Valence bonds for a Heisenberg magnet on a graph of six sites and seven bonds

Site i has spin sᵢ and spin vector Sᵢ (ħ = 1). Enclose the lowest level E₀ of total spin 0, for
  (a) H = S₁·S₂ + S₂·S₃ + S₃·S₄ + S₃·S₅ + S₃·S₆ + S₄·S₆ + S₅·S₆, with all spins 1/2
  (b) H = 3S₁·S₂ + 2S₂·S₃ + 3S₃·S₄ + 2S₃·S₅ + 3S₃·S₆ + S₄·S₆ + 3S₅·S₆, with all spins 1/2
  (c) H = 3S₁·S₂ + 4S₂·S₃ + 4S₃·S₄ + 4S₃·S₅ + 3S₃·S₆ + 4S₄·S₆ + 4S₅·S₆, with all spins 1/2
  (d) H = 3S₁·S₂ + S₂·S₃ + S₃·S₄ + S₃·S₅ + S₃·S₆ + S₄·S₆ + S₅·S₆, with all spins 1/2

Bounds, including those on percentages, are rounded outwards (lower ones down, upper ones up). Percentages come from the rounded numbers as printed.

(a) Let (i j) be the singlet ↑ᵢ↓ⱼ − ↓ᵢ↑ⱼ. A basis is a = (1 2)(3 4)(5 6), b = (1 6)(2 3)(4 5), c = (1 2)(3 6)(4 5), d = (1 4)(2 3)(5 6), e = (1 6)(2 5)(3 4). The operator Tᵢⱼ = ½ − 2Sᵢ·Sⱼ is 1 minus the swap, and crossed bonds reduce by (1 3)(2 4) = (1 2)(3 4) + (1 4)(2 3). It turns a, b, c, d, e into
  T₁₂: 2a, −c, 2c, −a, −a
  T₂₃: −d, 2b, −b, 2d, −b
  T₃₄: 2a, −e, −a, −a, 2e
  T₃₅: a + c, b + e, a + c, −a − b − c − e, b + e
  T₃₆: −c, −c, 2c, a + b + c + d + e, a + b + c + d + e
  T₄₆: a + c, b + d, a + c, b + d, −a − b − c − d
  T₅₆: 2a, −d, −a, 2d, −a
Here H = 7/4 + K/2 with K = −T₁₂ − T₂₃ − T₃₄ − T₃₅ − T₃₆ − T₄₆ − T₅₆, and
  Ka = −8a − c + d
  Kb = −4b + 2c
  Kc = b − 6c
  Kd = 2a − b − 6d
  Ke = 2a − 4e

The characteristic polynomial is x⁵ + 28x⁴ + 304x³ + 1600x² + 4084x + 4048 = (x + 4)(x² + 10x + 22)(x² + 14x + 46). The factor x² + 14x + 46 first vanishes at −7 − √3 ≈ −8.73 and x² + 10x + 22 first vanishes at −5 − √3 ≈ −6.73. The lowest root is −7 − √3 ≈ −8.7321. Hence E₀ = −7/4 − √3/2 ≈ −2.6160. The best single pairing, (1 2)(3 4)(5 6), has −9/4, so resonance supplies about 14% of E₀.

(b) Here H = 17/4 + K/2 with K = −3T₁₂ − 2T₂₃ − 3T₃₄ − 2T₃₅ − 3T₃₆ − T₄₆ − 3T₅₆, and
  Ka = −21a + 2d
  Kb = −7b + 6c + 2d + e
  Kc = 3a + 2b − 15c
  Kd = 5a − 2b − c − 14d − e
  Ke = 4a − 2b − 2c − 2d − 11e

The characteristic polynomial is x⁵ + 68x⁴ + 1778x³ + 22336x² + 134625x + 310380. At x = −22.3 − u, it is −(u⁵ + 43.5u⁴ + 685.3u³ + 4613.55u² + 11108.7565u + 49.56…), which has no zero for u ≥ 0, and at x = −22.29 it has the other sign, about 61.07. So the lowest root lies between −22.3 and −22.29. Hence −6.9 ≤ E₀ ≤ −6.895. The best single pairing, (1 2)(3 4)(5 6), has −27/4, so resonance supplies between 2.1% and 2.2% of E₀.

(c) Here H = 13/2 + K/2 with K = −3T₁₂ − 4T₂₃ − 4T₃₄ − 4T₃₅ − 3T₃₆ − 4T₄₆ − 4T₅₆, and
  Ka = −30a − 5c + 4d
  Kb = −16b + 6c
  Kc = 4b − 20c
  Kd = 8a − 3b + c − 23d + e
  Ke = 8a + b + c + d − 15e

The characteristic polynomial is x⁵ + 104x⁴ + 4196x³ + 82208x² + 782880x + 2903168 = (x² + 36x + 296)(x³ + 68x² + 1452x + 9808). At x = −33.04 − u, x³ + 68x² + 1452x + 9808 is −(u³ + 31.12u² + 233.4848u + 2.28…), and at x = −33.03 it is about 0.042. The factor x² + 36x + 296 first vanishes at −18 − 2√7 ≈ −23.29. So the lowest root lies between −33.04 and −33.03. Hence −10.02 ≤ E₀ ≤ −10.015. The best single pairing, (1 2)(3 5)(4 6), has −33/4, so resonance supplies between 17% and 18% of E₀.

(d) Here H = 9/4 + K/2 with K = −3T₁₂ − T₂₃ − T₃₄ − T₃₅ − T₃₆ − T₄₆ − T₅₆, and
  Ka = −12a − c + d
  Kb = −4b + 4c
  Kc = b − 10c
  Kd = 4a − b − 6d
  Ke = 4a − 4e

The characteristic polynomial is x⁵ + 36x⁴ + 484x³ + 3024x² + 8848x + 9792 = (x + 4)(x² + 14x + 36)(x² + 18x + 68). The factor x² + 18x + 68 first vanishes at −9 − √13 ≈ −12.61 and x² + 14x + 36 first vanishes at −7 − √13 ≈ −10.61. The lowest root is −9 − √13 ≈ −12.6056. Hence E₀ = −9/4 − √13/2 ≈ −4.0528. The best single pairing, (1 2)(3 4)(5 6), has −15/4, so resonance supplies about 7.5% of E₀.